Choosing operators to bound an observable: 6 electrons in 5 orbitals of nitrosomethane with its C–H6 bond stretched to 1.80 Å

Nitrosomethane (CH₃NO, SMILES CN=O), with its C–H6 bond stretched from 1.09 to 1.80 Å. Bond lengths in Å: C–N 1.44. We keep 6 electrons in 5 localized RHF/6-31G* orbitals, and freeze the other 18. Filled in the mean field: 1 = σ(C–N), 2 = sp(N), 3 = σ(C–H6). Empty: 4 = σ*(C–H6), 5 = σ*(C–N).

Let a_p and b_p remove an up and a down electron from orbital p, and E_pq = a_p†a_q + b_p†b_q. Then H = Σ h_pq E_pq + ½ Σ (pq|rs) (E_pq E_rs − δ_qr E_ps) is defined by these rounded integrals, with h_pq = h_qp and (pq|rs) = (qp|rs) = (rs|pq). Any others are set to zero. That can drop small repulsion integrals, apart from their mean field, which we add to h. With that and the rounding, this H is only a model of the active space. Energies are in millihartree.
h11 = −3399, h22 = −2906, h33 = −2076, h44 = −1869, h55 = −2281, h12 = −210, h13 = −67, h14 = 52, h15 = 209, h23 = 106, h24 = −72, h25 = 103, h34 = −319, h35 = −85, h45 = −75
(11|11) = 790, (11|22) = 519, (11|33) = 340, (11|44) = 374, (11|55) = 677, (22|22) = 786, (22|33) = 224, (22|44) = 253, (22|55) = 496, (33|33) = 501, (33|44) = 495, (33|55) = 352, (44|44) = 525, (44|55) = 391, (55|55) = 645
(12|12) = 27, (13|13) = 12, (14|14) = 17, (15|15) = 166, (23|23) = 4, (24|24) = 19, (25|25) = 32, (34|34) = 161, (35|35) = 16, (45|45) = 24
(11|12) = 20, (11|13) = 13, (11|14) = −26, (11|15) = −61, (11|23) = −28, (11|24) = 15, (11|25) = −46, (11|34) = 113, (11|35) = 30, (11|45) = 21, (22|12) = 29, (22|13) = −9, (22|14) = −30, (22|15) = −140, (22|23) = −8, (22|24) = 83, (22|25) = 10, (22|34) = 54, (22|35) = 21, (22|45) = 22, (33|12) = −10, (33|13) = 14, (33|14) = 26, (33|15) = 60, (33|24) = −35, (33|25) = −21, (33|34) = −3, (33|35) = 2, (44|12) = −8, (44|13) = 11, (44|14) = 21, (44|15) = 67, (44|23) = −2, (44|24) = −34, (44|25) = −23, (44|45) = −6, (55|12) = 12, (55|13) = 9, (55|14) = −21, (55|15) = −27, (55|23) = −23, (55|24) = 15, (55|25) = −34, (55|34) = 122, (55|35) = 17, (55|45) = 6
(12|13) = −9, (12|14) = −7, (12|15) = −19, (12|23) = −3, (12|24) = 2, (12|25) = −21, (12|35) = −3, (12|45) = −8, (13|14) = 11, (13|15) = 14, (13|23) = −3, (13|24) = −4, (13|25) = −2, (13|34) = 16, (13|35) = 10, (13|45) = 11, (14|15) = 18, (14|24) = −8, (14|25) = −3, (14|34) = −4, (14|35) = 9, (14|45) = 11, (15|23) = −5, (15|24) = −31, (15|25) = −8, (15|34) = 37, (15|35) = −8, (15|45) = −20, (23|25) = 6, (23|34) = −22, (23|35) = −3, (24|25) = 9, (24|34) = 6, (24|45) = 3, (25|34) = −11, (25|35) = −3, (25|45) = 3, (34|35) = 2, (34|45) = −6, (35|45) = 18

E₀ is the lowest energy of this finite-basis H for 6 electrons with total spin 0. ⟨H⟩ is linear in the moments γ_pq = ⟨E_pq⟩ and Γ(pq|rs) = ⟨E_pq E_rs⟩ − δ_qr γ_ps, the spin-free one- and two-electron reduced density matrices (RDMs). As H is real, we can take the state to be real, with γ_pq = γ_qp and Γ(pq|rs) = Γ(rs|pq) = Γ(qp|sr). Minimizing ⟨H⟩ over all values of the moments that meet a chosen set of necessary conditions is a semidefinite program, and gives a lower bound (the variational 2-RDM method, or bootstrap).

Our operators are the excitations E_pq, the triplet excitations M_pq = √6 b_p†a_q, the singlet pairs S_pq = b_q a_p + b_p a_q, the triplet pairs T_pq = √6 a_q a_p, the hole pairs S† and T†, and c_p = √2 a_p and c†. The square roots only clear fractions. Averaging a state over all directions of its spin leaves γ and Γ unchanged, so we always do so, for trial states too. Then γ and Γ determine the averages of our operators' products. Normal ordering gives
⟨E_pq†E_rs⟩ = δ_pr γ_qs + Γ(qp|rs)
⟨M_pq†M_rs⟩ = 3δ_pr γ_qs − Γ(qp|rs) − 2Γ(qs|rp)
⟨S_pq†S_rs⟩ = Γ(pr|qs) + Γ(ps|qr)
⟨T_pq†T_rs⟩ = Γ(pr|qs) − Γ(ps|qr)
For holes, add 2δ_pq w_rs + 2δ_rs w_pq − δ_ps w_rq − δ_rq w_ps to each Γ(pq|rs), where w = δ − γ.

The N-representability conditions that we impose are:
- Sum rules, two for the number of electrons and one for the total spin: Σ γ_pp = 6, Σ_r Γ(pq|rr) = 5γ_pq and Σ_r Γ(pr|rq) = −γ_pq.
- Box bounds: 0 ≤ γ_pp ≤ 2, 0 ≤ Γ(pp|qq) ≤ 4, and any other γ is within ±1 and Γ within ±2.
- ⟨A†A⟩ ≥ 0 for each single operator A above.
- The square O†O has ⟨O†O⟩ ≥ 0 for every real combination O of the operators in a chosen basis, so that their moment matrix ⟨A†B⟩ is positive semidefinite. It has a block for each type of operator, and the constant 1 counts as type E. Complete blocks give the P (S, T), Q (S†, T†) and G (E, M) conditions.

This H is small enough to diagonalize, so we do that first. To make a trial state, we take the main kets of the exact lowest state, and optimize and round their amplitudes. This trial state, which we don't normalize, gives an upper bound. In its kets, pq creates the singlet pair a_p†b_q† + a_q†b_p†, and pp creates a_p†b_p†.
ψ = 500|11 22 33⟩ − 117|11 22 44⟩ − 41|22 33 55⟩ + 11|11 23 44⟩ + 10|22 44 55⟩ − 9|11 33 55⟩ − 8|13 22 44⟩ − 7|12 33 55⟩ + 7|15 24 33⟩ − 6|22 33 45⟩ − 5|11 33 44⟩ + 5|13 22 45⟩ − 5|15 22 34⟩ + 4|11 25 34⟩ − 4|11 33 45⟩ − 4|12 33 44⟩ − 4|22 33 44⟩ − 3|11 22 55⟩ − 3|13 22 55⟩ − 2|12 33 45⟩ + 2|12 44 55⟩ + 2|14 22 55⟩ − 2|15 23 44⟩ + 2|22 35 44⟩
Its energy is U ≈ −10497.162, and its correlation energy, counted from its first ket, is 58. The orbitals hold 1.98, 2.00, 1.89, 0.11 and 0.02 electrons. By the gap we mean U minus the lower bound, and by a gain or loss a rise or fall of the lower bound. We also solve with complete blocks beforehand, and use that bound and E₀ to judge our progress and decide when to stop.

We want to bound X = γ33 in the lowest state with this number and spin. It is the number of electrons in orbital 3, and is 1.894 in ψ. That lowest state has ⟨H⟩ ≤ U, so we add that to the conditions, and find the least and the greatest X that they allow. We start from the 76 operators that come nearest to annihilating ψ, add 4 by a greedy search for the energy's bound, and drop 24 that add little to it. That gives this basis:
Block E: all but the constant, E11, E22, E33, E41, E42, E43 and E53
Block M: all but M12, M33, M41, M42, M43, M51 and M52
Block S†: all but S45† and S55†
Block T†: all but T13†, T35† and T45†

We first find the interval that complete blocks allow, so that we can stop if ours gets nearly as narrow. At each step we look for single operators or groups of up to three that would rule out the solution at either end, and shortlist them by cheap estimates that use ψ. We try each candidate by solving for both ends again, and keep the one that narrows the interval most per operator. Those that we show or work through are picked afterwards: the winner, the best for each end and for the energy, and a sample that favours the better ones. We give each with the lowest eigenvalue that its block would have at each end's solution, and with what it would gain for the energy's own lower bound. The ends are rounded outwards, and their rises and falls follow from the rounded ends. Choices are made before rounding, and ties or very near ties are broken arbitrarily. Gains, losses and computed bounds follow from the rounded gaps, so a very small gain or loss shows as zero. Moments, matrix entries, weights and other diagnostics are each rounded from unrounded values, so they can disagree in the last digits, or show as zero when small. Numbers are computed in floating point unless they are called proved. Proved bounds are also rounded outwards, and the proof rounds U up. By the minimizer we mean the optimal moments, taken near their analytic centre if they aren't unique.

Step 1. Now 1.490 ≤ X ≤ 1.998, and the gap is 43.6. We try 25 candidates, and show 8.
The solution with the least X has Γ(24|35) = −1.50 (−0.01 in ψ; coefficient 0 in ⟨H⟩) and Γ(22|33) = 2.96 (3.78 in ψ). For A = T23† and B = T45†,
⟨A†A⟩ = 6 − 3γ22 − 3γ33 + Γ(22|33) − Γ(23|32) = 0.01
⟨A†B⟩ = Γ(24|35) − Γ(25|34) = −2.30, ⟨B†B⟩ = 6 − 3γ44 − 3γ55 + Γ(44|55) − Γ(45|54) = 4.36
So O = A + 0.4B has ⟨O†O⟩ = −1.1, against 0.86 in ψ.
add | eigenvalue at the least X | at the greatest | rise of the least X | fall of the greatest | gain for the energy
E33 | −0.016 | −0.00091 | 0.007 | 0.000 | 0.5
E43 | −0.63 | −0.0036 | 0.080 | 0.000 | 8.3
M51 | −0.20 | −0.27 | 0.048 | 0.007 | 9.5
S23, S45 | −0.23 | 0.016 | 0.006 | 0.000 | 0.0
S55† | −0.17 | −0.11 | 0.070 | 0.006 | 11.7
T23, T45 | −0.92 | 0.018 | 0.020 | 0.000 | 0.9
T35† | −0.028 | −0.0025 | 0.007 | 0.000 | 0.7
T45† | −1.0 | −0.00046 | 0.033 | 0.000 | 3.0
We keep E43, which moves an electron from σ(C–H6) to σ*(C–H6).

Step 2. Now 1.570 ≤ X ≤ 1.998, and the gap is 35.3. We try 24 candidates, and show 8.
The solution with the least X has Γ(11|11) = 1.88 (1.98 in ψ), Γ(15|15) = −0.40 (−0.16 in ψ; coefficient 166 in ⟨H⟩), γ11 = 1.937, γ55 = 0.09 and Γ(55|55) = 0. For O = S11† + 0.2 S55†,
⟨O†O⟩ = [4 − 4γ11 + 2Γ(11|11)] + 0.04[4 − 4γ55 + 2Γ(55|55)] + 0.8Γ(15|15) = 0.012 + 0.146 − 0.320 = −0.162, against 0.057 in ψ.
add | at the least | at the greatest | rise | fall | energy
1 | −0.044 | −0.00087 | 0.014 | 0.000 | 0.8
E11 | −0.034 | −0.00078 | 0.012 | 0.000 | 0.6
E33 | −0.066 | −0.00079 | 0.018 | 0.000 | 1.1
E41 | −0.20 | −0.10 | 0.033 | 0.004 | 4.6
M12 | −0.011 | −0.013 | 0.002 | 0.001 | 0.4
M51 | −0.34 | −0.28 | 0.069 | 0.010 | 11.7
S55† | −0.25 | −0.12 | 0.099 | 0.008 | 13.0
T45† | −0.039 | −0.0016 | 0.006 | 0.000 | 0.5
We keep S55†, which puts a singlet pair into σ*(C–N).

Step 3. Now 1.669 ≤ X ≤ 1.990, and the gap is 22.25. We try 21 candidates, and show 10.
The solution with the least X has Γ(11|33) = 3.30 (3.76 in ψ) and Γ(14|35) = −0.45 (0.00 in ψ; coefficient 18 in ⟨H⟩). For A = S13†, B = S11† and C = S45†,
⟨A†A⟩ = 2 − γ11 − γ33 + Γ(11|33) + Γ(13|31) = 0.02
⟨A†B⟩ = −2γ13 + 2Γ(11|13) = −0.01, ⟨B†B⟩ = 4 − 4γ11 + 2Γ(11|11) = 0.05
⟨A†C⟩ = Γ(14|35) + Γ(15|34) = −0.46, ⟨B†C⟩ = 2Γ(14|15) = −0.31, ⟨C†C⟩ = 2 − γ44 − γ55 + Γ(44|55) + Γ(45|54) = 1.64
So O = A + 0.6B + 0.4C has ⟨O†O⟩ = −0.23, against 0.25 in ψ.
add | at the least | at the greatest | rise | fall | energy
1 | −0.017 | −0.0021 | 0.002 | 0.000 | 0.02
E11 | −0.015 | −0.0021 | 0.002 | 0.000 | 0.02
E41 | −0.13 | −0.10 | 0.027 | 0.007 | 4.72
E42 | −0.050 | −0.043 | 0.029 | 0.008 | 5.42
E53 | −0.11 | −0.087 | 0.019 | 0.004 | 3.10
M43 | −0.35 | −0.11 | 0.016 | 0.005 | 2.84
M51 | −0.11 | −0.19 | 0.023 | 0.008 | 4.45
S13, S22, S45 | −0.10 | −0.091 | 0.008 | 0.003 | 1.61
S13, S45 | −0.088 | −0.079 | 0.007 | 0.002 | 1.43
S45† | −0.24 | −0.19 | 0.073 | 0.018 | 10.74
We keep S45†, which puts a singlet pair into σ*(C–H6) and σ*(C–N).

Step 4. Now 1.742 ≤ X ≤ 1.972, and the gap is 11.51. We try 24 candidates, and show 8.
The solution with the least X has Γ(15|24) = 0.18 (0.06 in ψ; coefficient −62 in ⟨H⟩) and Γ(15|15) = −0.20 (−0.16 in ψ; coefficient 166 in ⟨H⟩). For A = E15, B = E42 and C = E51,
⟨A†A⟩ = γ55 + Γ(15|51) = 0.031
⟨A†B⟩ = Γ(15|24) = 0.184, ⟨B†B⟩ = γ22 + Γ(24|42) = 1.74
⟨A†C⟩ = Γ(15|15) = −0.204, ⟨B†C⟩ = Γ(15|42) = −0.01, ⟨C†C⟩ = γ11 + Γ(15|51) = 1.97
So O = A − 0.1B + 0.1C has ⟨O†O⟩ = −0.0093, against 0.012 in ψ.
add | at the least | at the greatest | rise | fall | energy
E11, E33, E42 | −0.035 | −0.024 | 0.056 | 0.020 | 6.43
E42 | −0.020 | −0.018 | 0.018 | 0.008 | 2.58
M41 | −0.011 | −0.0025 | 0.001 | 0.000 | 0.09
M42 | −0.0014 | −0.0022 | 0.001 | 0.000 | 0.06
S11, S34, S55 | −0.057 | −0.0092 | 0.005 | 0.000 | 0.30
S22, S33, S44 | 0.013 | −0.0080 | 0.000 | 0.000 | 0.00
S33, S44 | 0.014 | −0.0051 | 0.000 | 0.000 | 0.00
T45† | −0.014 | −0.010 | 0.008 | 0.001 | 0.78
We keep E42, which moves an electron from sp(N) to σ*(C–H6).

Step 5. Now 1.760 ≤ X ≤ 1.964, and the gap is 8.93. We try 20 candidates, and show 6.
The solution with the least X has Γ(11|44) = 0.46 (0.21 in ψ). For A = E55, B = E11, C = E33 and D = E44,
⟨A†A⟩ = γ55 + Γ(55|55) = 0.056
⟨A†B⟩ = Γ(11|55) = 0.014, ⟨B†B⟩ = γ11 + Γ(11|11) = 3.930
⟨A†C⟩ = Γ(33|55) = 0.047, ⟨B†C⟩ = Γ(11|33) = 3.484, ⟨C†C⟩ = γ33 + Γ(33|33) = 3.513
⟨A†D⟩ = Γ(44|55) = 0.043, ⟨B†D⟩ = Γ(11|44) = 0.461, ⟨C†D⟩ = Γ(33|44) = 0.012, ⟨D†D⟩ = γ44 + Γ(44|44) = 0.472
So O = A + 0.9B − 0.9C − 0.9D has ⟨O†O⟩ = −0.041, against 0.0089 in ψ.
add | at the least | at the greatest | rise | fall | energy
E11, E33 | −0.031 | −0.019 | 0.038 | 0.012 | 3.85
E22, E33 | −0.019 | −0.010 | 0.026 | 0.007 | 2.74
E53 | −0.0047 | −0.0019 | 0.005 | 0.001 | 0.44
M43 | −0.014 | −0.0079 | 0.001 | 0.000 | 0.18
T13† | −0.0047 | −0.0016 | 0.001 | 0.000 | 0.10
T45† | −0.0051 | −0.0026 | 0.003 | 0.000 | 0.27
We keep E11 and E33.

Step 6. Now 1.798 ≤ X ≤ 1.952, and the gap is 5.08. We try 16 candidates, and show 5.
The solution with the least X has γ44 = 0.21 (0.11 in ψ). For A = T25†, B = T14† and C = T35†,
⟨A†A⟩ = 6 − 3γ22 − 3γ55 + Γ(22|55) − Γ(25|52) = 0.0097
⟨A†B⟩ = Γ(12|45) − Γ(15|42) = 0.0080, ⟨B†B⟩ = 6 − 3γ11 − 3γ44 + Γ(11|44) − Γ(14|41) = 0.026
⟨A†C⟩ = −3γ23 + Γ(23|55) − Γ(25|53) = 0.055, ⟨B†C⟩ = Γ(13|45) − Γ(15|43) = −0.043, ⟨C†C⟩ = 6 − 3γ33 − 3γ55 + Γ(33|55) − Γ(35|53) = 0.56
So O = A − 0.5B − 0.14C has ⟨O†O⟩ = −0.0022, against 0.0025 in ψ.
add | at the least | at the greatest | rise | fall | energy
E41 | −0.0060 | −0.0051 | 0.006 | 0.003 | 0.60
E53 | −0.0062 | −0.0028 | 0.005 | 0.001 | 0.30
M51 | −0.015 | −0.010 | 0.005 | 0.002 | 0.44
S11, S34, S55 | −0.077 | −0.028 | 0.009 | 0.001 | 0.60
T35† | −0.0066 | −0.0021 | 0.001 | 0.000 | 0.10
We keep E41, which moves an electron from σ(C–N) to σ*(C–H6).

Step 7. Now 1.8048 ≤ X ≤ 1.9489, and the gap is 4.48. We try 15 candidates, and show 8.
The solution with the least X has Γ(14|35) = −0.09 (0.00 in ψ; coefficient 18 in ⟨H⟩) and Γ(11|55) = 0.011 (0.005 in ψ). For A = M15, B = M51 and C = M43,
⟨A†A⟩ = 3γ55 − 2Γ(11|55) − Γ(15|51) = 0.0508
⟨A†B⟩ = −3Γ(15|15) = 0.538, ⟨B†B⟩ = 3γ11 − 2Γ(11|55) − Γ(15|51) = 5.92
⟨A†C⟩ = −2Γ(14|35) − Γ(15|34) = 0.23, ⟨B†C⟩ = −2Γ(13|45) − Γ(15|43) = 0.02, ⟨C†C⟩ = 3γ33 − 2Γ(33|44) − Γ(34|43) = 5.40
So O = A − 0.1B − 0.04C has ⟨O†O⟩ = −0.0072, against 0.010 in ψ.
add | at the least | at the greatest | rise | fall | energy
1 | −0.00053 | −0.00039 | 0.0030 | 0.0011 | 0.24
E53 | −0.0064 | −0.0033 | 0.0064 | 0.0019 | 0.44
M42 | −0.0011 | −0.00061 | 0.0002 | 0.0001 | 0.02
M43, M51 | −0.072 | −0.055 | 0.0142 | 0.0069 | 1.19
M51 | −0.015 | −0.0093 | 0.0052 | 0.0021 | 0.40
S34, S55 | −0.055 | −0.013 | 0.0074 | 0.0010 | 0.45
T35† | −0.0064 | −0.0028 | 0.0023 | 0.0008 | 0.18
T45† | −0.0022 | −0.0020 | 0.0013 | 0.0006 | 0.12
We keep M43 and M51.

Step 8. Now 1.8190 ≤ X ≤ 1.9420, and the gap is 3.29. We try 14 candidates, and show 6.
The solution with the least X has Γ(35|45) = −0.024 (0.000 in ψ; coefficient 36 in ⟨H⟩), Γ(11|11) = 1.98, Γ(13|14) = 0.00, Γ(15|15) = −0.17, Γ(33|44) = 0.008, Γ(34|43) = −0.003 and Γ(55|55) = 0.019. For O = S34 + S55 + 0.1 S11,
⟨O†O⟩ = [Γ(33|44) + Γ(34|43)] + 2Γ(55|55) + 0.02Γ(11|11) + 4Γ(35|45) + 0.4Γ(13|14) + 0.4Γ(15|15) = 0.005 + 0.038 + 0.040 − 0.096 + 0.000 − 0.068 = −0.081, against 0.011 in ψ.
add | at the least | at the greatest | rise | fall | energy
E22 | −0.00081 | −0.00066 | 0.0023 | 0.0010 | 0.16
E53 | −0.0032 | −0.0018 | 0.0049 | 0.0018 | 0.33
M12 | −0.0038 | −0.0035 | 0.0015 | 0.0008 | 0.12
S11, S34, S55 | −0.041 | −0.014 | 0.0042 | 0.0007 | 0.22
S34, S55 | −0.030 | −0.0045 | 0.0030 | 0.0002 | 0.13
T35† | −0.0050 | −0.0014 | 0.0014 | 0.0003 | 0.08
We keep E53, which moves an electron from σ(C–H6) to σ*(C–N).

Step 9. Now 1.8239 ≤ X ≤ 1.9402, and the gap is 2.956. We try 12 candidates, and show 10.
The solution with the least X has γ25 = −0.007 (0.000 in ψ; coefficient 206 in ⟨H⟩) and Γ(11|33) = 3.62 (3.76 in ψ). For A = T12†, B = T15† and C = T13†,
⟨A†A⟩ = 6 − 3γ11 − 3γ22 + Γ(11|22) − Γ(12|21) = 0.00063
⟨A†B⟩ = −3γ25 + Γ(11|25) − Γ(12|51) = 0.00109, ⟨B†B⟩ = 6 − 3γ11 − 3γ55 + Γ(11|55) − Γ(15|51) = 0.0031
⟨A†C⟩ = −3γ23 + Γ(11|23) − Γ(12|31) = −0.00228, ⟨B†C⟩ = −3γ35 + Γ(11|35) − Γ(13|51) = 0.0010, ⟨C†C⟩ = 6 − 3γ11 − 3γ33 + Γ(11|33) − Γ(13|31) = 0.0158
So O = A − 0.4B + 0.2C has ⟨O†O⟩ = −0.00019, against 0.0013 in ψ.
add | at the least | at the greatest | rise | fall | energy
1 | −0.00031 | −0.00029 | 0.0019 | 0.0009 | 0.140
E22 | −0.00072 | −0.00066 | 0.0019 | 0.0009 | 0.140
M12 | −0.0034 | −0.0029 | 0.0015 | 0.0008 | 0.114
M41 | −0.0010 | −0.00043 | 0.0001 | 0.0000 | 0.003
M42 | −0.0015 | −0.00095 | 0.0002 | 0.0001 | 0.013
S33, S44, S55 | −0.037 | −0.016 | 0.0022 | 0.0007 | 0.145
S34, S55 | −0.024 | −0.0039 | 0.0015 | 0.0001 | 0.069
T13† | −0.00027 | −0.00022 | 0.0001 | 0.0000 | 0.004
T35† | −0.0042 | −0.0015 | 0.0011 | 0.0003 | 0.064
T45† | −0.0012 | −0.0011 | 0.0005 | 0.0003 | 0.037
We keep the constant.

Step 10. Now 1.8258 ≤ X ≤ 1.9393, and the gap is 2.816. We try 11 candidates, and show 8.
The solution with the least X has Γ(35|45) = −0.019 (0.000 in ψ; coefficient 36 in ⟨H⟩), Γ(11|11) = 1.98, Γ(13|14) = 0.00, Γ(15|15) = −0.17, Γ(33|44) = 0.009, Γ(34|43) = −0.004 and Γ(55|55) = 0.018. For O = S34 + S55 + 0.1 S11,
⟨O†O⟩ = [Γ(33|44) + Γ(34|43)] + 2Γ(55|55) + 0.02Γ(11|11) + 4Γ(35|45) + 0.4Γ(13|14) + 0.4Γ(15|15) = 0.005 + 0.036 + 0.040 − 0.076 + 0.000 − 0.068 = −0.063, against 0.011 in ψ.
add | at the least | at the greatest | rise | fall | energy
M12 | −0.0032 | −0.0028 | 0.0013 | 0.0007 | 0.097
M41, M52 | −0.0054 | −0.0052 | 0.0013 | 0.0009 | 0.109
M52 | −0.0044 | −0.0032 | 0.0010 | 0.0005 | 0.075
S11, S34, S55 | −0.032 | −0.012 | 0.0023 | 0.0005 | 0.118
S33, S44, S55 | −0.035 | −0.017 | 0.0021 | 0.0008 | 0.139
S34, S55 | −0.021 | −0.0027 | 0.0013 | 0.0001 | 0.050
T13† | −0.00022 | −0.000035 | 0.0001 | 0.0000 | 0.002
T35† | −0.0036 | −0.0013 | 0.0010 | 0.0003 | 0.064
We keep M12, which moves an electron from sp(N) to σ(C–N) and flips its spin.

Step 11. Now 1.8271 ≤ X ≤ 1.9386, and the gap is 2.719. We try 9 candidates, and show 8.
The solution with the least X has Γ(35|45) = −0.019 (0.000 in ψ; coefficient 36 in ⟨H⟩), Γ(33|44) = 0.009, Γ(34|43) = −0.004 and Γ(55|55) = 0.018. For O = S34 + 0.7 S55,
⟨O†O⟩ = [Γ(33|44) + Γ(34|43)] + 0.98Γ(55|55) + 2.8Γ(35|45) = 0.005 + 0.018 − 0.053 = −0.030, against 0.021 in ψ.
add | at the least | at the greatest | rise | fall | energy
M41 | −0.00039 | −0.00048 | 0.0000 | 0.0001 | 0.002
M52 | −0.0040 | −0.0030 | 0.0010 | 0.0005 | 0.075
S11, S34, S55 | −0.032 | −0.012 | 0.0024 | 0.0006 | 0.131
S33, S44, S55 | −0.034 | −0.017 | 0.0020 | 0.0009 | 0.138
S34, S55 | −0.021 | −0.0032 | 0.0014 | 0.0001 | 0.057
T13† | −0.00024 | −0.00016 | 0.0000 | 0.0001 | 0.002
T35† | −0.0031 | −0.0011 | 0.0007 | 0.0003 | 0.051
T45† | −0.0012 | −0.0014 | 0.0006 | 0.0004 | 0.046
We keep M52, which moves an electron from sp(N) to σ*(C–N) and flips its spin.

Step 12. Now 1.8281 ≤ X ≤ 1.9381, and the gap is 2.644. We try 9 candidates, and show 6.
The solution with the least X has Γ(34|34) = −0.552 (−0.44 in ψ; coefficient 161 in ⟨H⟩), Γ(45|45) = −0.014 (0.005 in ψ; coefficient 24 in ⟨H⟩), Γ(35|35) = −0.053 (−0.01 in ψ; coefficient 16 in ⟨H⟩), Γ(33|33) = 1.83, Γ(44|44) = 0.173 and Γ(55|55) = 0.018. For O = S44 + 0.9 S55 + 0.3 S33,
⟨O†O⟩ = 2Γ(44|44) + 1.62Γ(55|55) + 0.18Γ(33|33) + 3.6Γ(45|45) + 1.2Γ(34|34) + 1.08Γ(35|35) = 0.346 + 0.029 + 0.329 − 0.050 − 0.662 − 0.057 = −0.065, against 0.054 in ψ.
add | at the least | at the greatest | rise | fall | energy
M41 | −0.0019 | −0.0023 | 0.0002 | 0.0002 | 0.022
M42 | −0.00012 | −0.00037 | 0.0000 | 0.0000 | 0.003
S11, S34, S55 | −0.031 | −0.012 | 0.0022 | 0.0005 | 0.115
S33, S44, S55 | −0.035 | −0.017 | 0.0020 | 0.0009 | 0.133
T45† | −0.0013 | −0.0014 | 0.0006 | 0.0004 | 0.049
T35† | −0.0031 | −0.0012 | 0.0007 | 0.0003 | 0.046
We keep T45†, which puts a triplet pair into σ*(C–H6) and σ*(C–N).

Step 13. Now 1.8287 ≤ X ≤ 1.9377, and the gap is 2.595. We try 8 candidates, and show 5.
The solution with the least X has Γ(34|34) = −0.551 (−0.44 in ψ; coefficient 161 in ⟨H⟩), Γ(45|45) = −0.015 (0.005 in ψ; coefficient 24 in ⟨H⟩), Γ(35|35) = −0.053 (−0.01 in ψ; coefficient 16 in ⟨H⟩), Γ(33|33) = 1.83, Γ(44|44) = 0.173 and Γ(55|55) = 0.018. For O = S44 + 0.9 S55 + 0.3 S33,
⟨O†O⟩ = 2Γ(44|44) + 1.62Γ(55|55) + 0.18Γ(33|33) + 3.6Γ(45|45) + 1.2Γ(34|34) + 1.08Γ(35|35) = 0.346 + 0.029 + 0.329 − 0.054 − 0.661 − 0.057 = −0.068, against 0.054 in ψ.
add | at the least | at the greatest | rise | fall | energy
M41 | −0.0018 | −0.0024 | 0.0002 | 0.0002 | 0.020
M41, M42 | −0.0036 | −0.0042 | 0.0005 | 0.0004 | 0.044
S33, S44, S55 | −0.037 | −0.017 | 0.0023 | 0.0009 | 0.148
S34, S55 | −0.019 | −0.0025 | 0.0012 | 0.0000 | 0.042
T35† | −0.0030 | −0.0010 | 0.0008 | 0.0003 | 0.049
We keep S33, S44 and S55.

Step 14. Now 1.8310 ≤ X ≤ 1.9368, and the gap is 2.447. We try 17 candidates, and show 8.
The solution with the greatest X has Γ(35|45) = −0.012 (0.000 in ψ; coefficient 36 in ⟨H⟩), Γ(11|11) = 1.98, Γ(13|14) = 0.00, Γ(15|15) = −0.17, Γ(33|44) = 0.008, Γ(34|43) = −0.003 and Γ(55|55) = 0.017. For O = S34 + S55 + 0.1 S11,
⟨O†O⟩ = [Γ(33|44) + Γ(34|43)] + 2Γ(55|55) + 0.02Γ(11|11) + 4Γ(35|45) + 0.4Γ(13|14) + 0.4Γ(15|15) = 0.005 + 0.034 + 0.040 − 0.048 + 0.000 − 0.068 = −0.037, against 0.011 in ψ.
add | at the least | at the greatest | rise | fall | energy
M41 | −0.0010 | −0.0014 | 0.0001 | 0.0001 | 0.009
M41, M42 | −0.0027 | −0.0026 | 0.0007 | 0.0004 | 0.048
S11, S34 | −0.051 | −0.026 | 0.0107 | 0.0044 | 0.630
S22 | −0.0017 | −0.0016 | 0.0002 | 0.0002 | 0.022
S25 | −0.0013 | −0.0012 | 0.0002 | 0.0002 | 0.019
S34 | −0.036 | −0.011 | 0.0059 | 0.0012 | 0.287
S35 | −0.00048 | −0.00040 | 0.0000 | 0.0001 | 0.006
T35† | −0.0030 | −0.0013 | 0.0009 | 0.0004 | 0.062
We keep S11 and S34.

Step 15. Now 1.8417 ≤ X ≤ 1.9324, and the gap is 1.817. We try 21 candidates, and show 9.
The solution with the least X has γ44 = 0.16 (0.11 in ψ). For A = T34†, B = T15† and C = T35†,
⟨A†A⟩ = 6 − 3γ33 − 3γ44 + Γ(33|44) − Γ(34|43) = 0.0006
⟨A†B⟩ = Γ(13|54) − Γ(14|53) = −0.0011, ⟨B†B⟩ = 6 − 3γ11 − 3γ55 + Γ(11|55) − Γ(15|51) = 0.0038
⟨A†C⟩ = −3γ45 + Γ(33|45) − Γ(34|53) = −0.0096, ⟨B†C⟩ = −3γ13 + Γ(13|55) − Γ(15|53) = −0.033, ⟨C†C⟩ = 6 − 3γ33 − 3γ55 + Γ(33|55) − Γ(35|53) = 0.46
So O = A + 0.8B + 0.1C has ⟨O†O⟩ = −0.0013, against 0.0027 in ψ.
add | at the least | at the greatest | rise | fall | energy
M41 | −0.00058 | −0.00012 | 0.0002 | 0.0001 | 0.006
M42 | −0.00093 | −0.0012 | 0.0001 | 0.0002 | 0.010
S12, S13, S22 | −0.0065 | −0.0058 | 0.0021 | 0.0016 | 0.142
S12, S22 | −0.0040 | −0.0045 | 0.0014 | 0.0012 | 0.103
S12, S22, S23 | −0.0061 | −0.0056 | 0.0019 | 0.0014 | 0.125
S13, S22, S23 | −0.0071 | −0.0050 | 0.0018 | 0.0012 | 0.113
S14 | −0.00069 | −0.00016 | 0.0002 | 0.0001 | 0.008
S22 | −0.0020 | −0.0023 | 0.0007 | 0.0006 | 0.051
T35† | −0.0033 | −0.0017 | 0.0013 | 0.0005 | 0.068
We keep T35†, which puts a triplet pair into σ(C–H6) and σ*(C–N).

Step 16. Now 1.8430 ≤ X ≤ 1.9319, and the gap is 1.749. We try 20 candidates, and show 8.
add | at the least | at the greatest | rise | fall | energy
S12 | −0.0017 | −0.0019 | 0.0006 | 0.0005 | 0.043
S12, S13, S22 | −0.0060 | −0.0055 | 0.0020 | 0.0015 | 0.134
S22 | −0.0020 | −0.0023 | 0.0007 | 0.0006 | 0.052
S12, S22 | −0.0039 | −0.0044 | 0.0014 | 0.0012 | 0.101
S12, S22, S23 | −0.0057 | −0.0054 | 0.0017 | 0.0014 | 0.119
S13, S22, S23 | −0.0064 | −0.0047 | 0.0016 | 0.0011 | 0.105
S25 | −0.00015 | −0.00027 | 0.0000 | 0.0001 | 0.005
S35 | −0.00040 | −0.00060 | 0.0001 | 0.0002 | 0.010
We keep S22, which takes a singlet pair from sp(N).

We have added 21 operators. We stop here, because little is left to gain in this way. A greedy search for the energy's bound, in which we allow larger groups, would have added the same ones.
basis | least X | greatest X | energy's gap
chosen for X | 1.843 | 1.932 | 1.697
complete | 1.847 | 1.929 | 1.484

For a proof, we bound H + fX from below with our basis, where 1/|f| is about the multiplier of the energy condition at each end. The certificates, rounded to rational numbers and verified in exact arithmetic, prove that in every state with this number and spin:
⟨H⟩ + 65X ≥ −10377.33, so ⟨H⟩ ≤ −10497.16 gives X ≥ 1.843.
⟨H⟩ − 97X ≥ −10684.50, so ⟨H⟩ ≤ −10497.16 gives X ≤ 1.932.
So we have proved 1.843 ≤ X ≤ 1.932 in the lowest state of this H with this number and spin. The exact state from our earlier diagonalization has X ≈ 1.893.